A particle in a polyiamond of seven triangles

·· ▲A ·· ·· ·· ··
▲B ▼C ▲D ▼E ▲F ▼G

These equilateral triangles of side 1 are joined along their common edges. Bound the lowest eigenvalue λ₁ of the continuum −∇² with hard walls. How much must be known about the higher levels?

Bounds are rounded outwards (lower ones down, upper ones up), and the tabulated levels μ are rounded down and Ritz values up. Gaps come from the printed bounds.

The area is 7√3/4, so Faber–Krahn gives λ₁ ≥ 5.994. Along the three lattice directions, chord lengths ℓ are at most (3, 2, 2) in C; (3, 2, 1) in B and D; (2, 2, 1) in A. Each chord costs at least π²/ℓ², |∇ψ|² is 2/3 of the three squared derivatives' sum, and no triangle, listed or not, has a smaller Σ1/ℓ² than the first, so λ₁ ≥ (2π²/3)(1/9 + 1/4 + 1/4) ≥ 4.020.

Crouzeix–Raviart functions are linear on each triangle and match only at edge midpoints. Their lowest level μ obeys μu = 16u − 4s, where s sums u over the other edges of an edge's two triangles. By Collatz–Wielandt, the largest s/u for any positive u on the 6 inner edges bounds μ from below:

edge | u | s | s/u ≤
AC | 17 | 17 + 21 = 38 | 2.236
BC | 17 | 17 + 21 = 38 | 2.236
CD | 21 | 17 + 17 + 13 = 47 | 2.239
DE | 13 | 21 + 8 = 29 | 2.231
EF | 8 | 13 + 4 = 17 | 2.125
FG | 4 | 8 | 2.000

So μ ≥ 16 − 4×47/21 = 148/21, from CD. Liu's bound 1/λ₁ ≤ 1/μ + (0.1893h)² allows for what such functions miss on triangles of side h. With h = 1 it gives λ₁ ≥ 5.626. From above, take a continuous piecewise linear ψ with these values on the lattice with h = 1/2, where dots lie on the wall:

         ·
       ·   ·
     ·  16   ·   ·   ·   ·   ·
   ·  16  20  12   7   3   ·
 ·   ·   ·   ·   ·   ·   ·

With Σψ² = 1114 and Σψψ′ = 1241 over neighbouring pairs, λ₁ ≤ 32(3342 − 1241)/(3342 + 1241) ≤ 14.67. On finer meshes, the same two methods give:

h | edges | μ | lower | upper | gap/upper | time
1/2 | 33 | 10.434 | 9.54 | 14.67 | 35% | 8 ms
1/4 | 150 | 11.32 | 11.04 | 12.43 | 11% | 10 ms
1/8 | 636 | 11.57 | 11.49 | 11.89 | 3.4% | 30 ms
1/16 | 2616 | 11.649 | 11.63 | 11.74 | 0.94% | 0.1 s (also bounding λ₂ to λ₅)

The finest mesh also proves λ₂ ≥ ρ = 16. For a normalized trial state u of energy Λ < ρ and a field σ with div σ = −Λu, let η² = ∫|σ − ∇u|². Lehmann–Goerisch gives 1/λ₁ ≤ 1/Λ + ρη²/(Λ²(ρ − Λ)).

degree | triangles | η² | lower | upper Λ | gap/upper | time
2 | 28 | 0.14 | 11.29 | 11.81 | 4.4% | 10 ms
4 | 28 | 0.017 | 11.632 | 11.695 | 0.54% | 20 ms
2 | 48, graded | 0.077 | 11.47 | 11.761 | 2.5% | 10 ms
4 | 68, graded | 0.000105 | 11.68304 | 11.683433 | 0.0034% | 20 ms

Keep degree 4 without grading, whose lowest Ritz values are 11.695, 16.10, 22.31 and 30.35. With n states, ρ must bound level n + 1 and exceed the n-th of these.

n | source of ρ | ρ | λ₁ ≥ | gap/11.695
1 | two equal discs (Krahn–Szegő) | 11.9 | 10.80 | 7.7%
1 | h = 1/2 | 13.1 | 11.54 | 1.3%
1 | h = 1/4 | 15.2 | 11.622 | 0.62%
1 | h = 1/16 | 16.0 | 11.632 | 0.54%
2 | h = 1/16 | 22.1 | 11.658 | 0.32%
4 | h = 1/16 | 30.6 | 11.665 | 0.26%